Cutting a C₁₂H₁₂ non-Kekulé diradical with one hexagon into fragments: lower bounds in the Hubbard model

The molecule is C₁₂H₁₂, with the SMILES [CH2]c1cccc([CH2])c1C=CC=C. Its 12 carbons, numbered in that order, have one π orbital each, and the 12 bonds are 1–2–…–7, 8–9–10–11–12, 2–8 and 6–8. The Hamiltonian is H = −t Σ hᵢⱼ + U Σ nᵢ↑nᵢ↓, where hᵢⱼ = Σσ (c†ᵢσ cⱼσ + h.c.) hops along a bond. Here t = 1 and U = 12, so energies are in units of t.

We bound E₀, the lowest energy of this finite lattice model with 12 π electrons, using interacting pieces of at most six atoms.

Bounds are rounded outwards (lower ones down, upper ones up). Gaps and percentages come from the printed numbers.

From above, the best determinant found, with Sᶻ = 1, gives −1.982 and a Lanczos vector of spin 1 over 853,776 determinants gives E₀ ≤ −2.635, with a hopping energy of −5.14. For a lower bound, put xᵢ = nᵢ − 1 and qᵢ = xᵢ²/2. Since Σxᵢ = 0, the on-site terms equal 12Σqᵢ. If H is cut into pieces, E₀ is at least the sum of their lowest eigenvalues, each taken over all electron numbers N and spins S (Anderson's bound).

Start with the hexagons with linking pieces. A linking piece is a bond that those rings miss, with its neighbours if that makes at most six. Each term is shared equally among those of the six pieces that contain it. Like pieces share a row.

piece | how many | N, S | energy ≥
−h₁₂ − 0.5h₂₃ − (1/3)h₂₈ + 12q₁ + 4q₂ + 6q₃ + 2.4q₈ | 2 | 4, 1 | −0.58037
−0.5(h₂₃ + h₅₆) − (1/3)(h₂₈ + h₆₈) − (h₃₄ + h₄₅) + 4(q₂ + q₆) + 6(q₃ + q₅) + 12q₄ + 2.4q₈ | 1 | 6, 0 | −1.08776
−(1/3)(h₂₈ + h₆₈ + h₉,₁₀) − 0.5h₈₉ + 4(q₂ + q₆ + q₉ + q₁₀) + 2.4q₈ | 1 | 5, 1/2 | −0.45256
−0.5(h₈₉ + h₁₀,₁₁) − (1/3)h₉,₁₀ + 2.4q₈ + 4(q₉ + q₁₀) + 6q₁₁ | 1 | 4, 0 | −0.51215
−(1/3)h₉,₁₀ − (1/2)h₁₀,₁₁ − h₁₁,₁₂ + 4(q₉ + q₁₀) + 6q₁₁ + 12q₁₂ | 1 | 4, 0 | −0.59461

So E₀ ≥ −2×0.58037 − 1.08776 − 0.45256 − 0.51215 − 0.59461 = −3.80782. The pieces' ground states disagree: ⟨h₁₀,₁₁⟩ is 0.31 in {9, 10, 11, 12} but 0.73 in {8, 9, 10, 11} (the symmetry-averaged trial state has 0.36), and ⟨q₈⟩ is 0.008 in {1, 2, 3, 8} but 0.049 in {2, 6, 8, 9, 10} (the trial state has 0.022). Moving a little of a term to the piece where it contributes the higher energy raises the sum.

The next table tunes the shares, then adds a free-electron piece that spans the whole graph (its minimum is −Σ|one-electron levels|), and then lets overlapping pieces trade terms Sᵢ·Sⱼ, xᵢxⱼ and longer hops that cancel in the sum. A piece that lies inside a larger one is dropped.

pieces | how many | atoms in each | equal | tuned | free piece | trades | gap/hopping energy | seconds
bonds | 12 | 2 | −7.553 | −7.267 | −7.267 | −7.267 | 90% | 1.2
stars (an atom and its neighbours) | 9 | 3–4 | −4.107 | −3.097 | −3.097 | −3.043 | 7.9% | 3.4
connected triples | 15 | 3 | −4.546 | −3.666 | −3.666 | −3.603 | 19% | 4.6
hexagons with linking pieces | 6 | 4–6 | −3.808 | −2.884 | −2.884 | −2.815 | 3.5% | 13
connected sets of four | 21 | 4 | −4.406 | −2.977 | −2.977 | −2.892 | 5.0% | 18
bonds with all their neighbours | 9 | 4–6 | −3.893 | −2.867 | −2.867 | −2.809 | 3.4% | 16

For the bonds with all their neighbours, the three steps remove 82%, 0% and 5% of the equal shares' gap.

Here is a whole certificate on the hexagons with linking pieces, with the shares from the column “trades” rounded. One piece is left with no terms. Copies are images under the symmetry (1↔7, 2↔6, 3↔5). A piece's slack is its mean in the symmetry-averaged trial state less its bound.

piece | copies | N, S | energy ≥ | slack
−h₁₂ − 0.2h₂₃ − 0.64h₂₈ + 12q₁ + 11.34q₂ + 0.41q₃ + 3.35x₂x₃ − 1.57x₂x₈ − 0.31x₃x₈ + 0.23S₂·S₃ + 0.07S₂·S₈ + 0.13S₃·S₈ | 2 | 3, 1/2 or 5, 1/2 | −0.511 | 0.030
−0.8(h₂₃ + h₅₆) − 0.03(h₂₈ + h₆₈) − (h₃₄ + h₄₅) + 0.45(q₂ + q₆) + 11.59(q₃ + q₅) + 12q₄ − 0.04q₈ − 3.35(x₂x₃ + x₅x₆) + 0.23x₂x₆ − 0.19(x₂x₈ + x₆x₈) + 0.31(x₃x₈ + x₅x₈) − 0.23(S₂·S₃ + S₅·S₆) − 0.06S₂·S₆ − 0.04(S₂·S₈ + S₆·S₈) − 0.13(S₃·S₈ + S₅·S₈) | 1 | 4, 0 or 8, 0 | −0.718 | 0.044
−0.33(h₂₈ + h₆₈) − 0.69h₈₉ − 0.18h₉,₁₀ + 0.21(q₂ + q₆) + 12.01q₈ + 6.85q₉ + 0.14q₁₀ − 0.23x₂x₆ + 1.76(x₂x₈ + x₆x₈) + 1.13x₈x₉ + 0.87x₈x₁₀ + 1.35x₉x₁₀ + 0.06S₂·S₆ − 0.03(S₂·S₈ + S₆·S₈) + 0.08S₈·S₉ − 0.02S₈·S₁₀ + 0.19S₉·S₁₀ | 1 | 5, 1/2 | −0.446 | 0.061
−0.31h₈₉ − 0.34h₉,₁₀ − 0.13h₁₀,₁₁ + 0.03q₈ + 5.11q₉ + 4.31q₁₀ + 0.21q₁₁ − 1.13x₈x₉ − 0.87x₈x₁₀ + 0.5x₉x₁₀ + 0.15x₉x₁₁ + 0.54x₁₀x₁₁ − 0.08(S₈·S₉ + S₉·S₁₀) + 0.02S₈·S₁₀ − 0.1S₉·S₁₁ − 0.05S₁₀·S₁₁ | 1 | 4, 0 | −0.108 | 0.016
−0.48h₉,₁₀ − 0.87h₁₀,₁₁ − h₁₁,₁₂ + 0.04q₉ + 7.55q₁₀ + 11.79q₁₁ + 12q₁₂ − 1.85x₉x₁₀ − 0.15x₉x₁₁ − 0.54x₁₀x₁₁ − 0.11S₉·S₁₀ + 0.1S₉·S₁₁ + 0.05S₁₀·S₁₁ | 1 | 3, 1/2 or 5, 1/2 | −0.533 | 0.012

So E₀ ≥ −2×0.511 − 0.718 − 0.446 − 0.108 − 0.533 = −2.827. The slacks of all copies add up to 0.193, which is this certificate's gap up to rounding, and 32% of that lies in the piece on {2, 6, 8, 9, 10}. The best entry in the table of all the cuts gives −2.809 ≤ E₀ ≤ −2.635.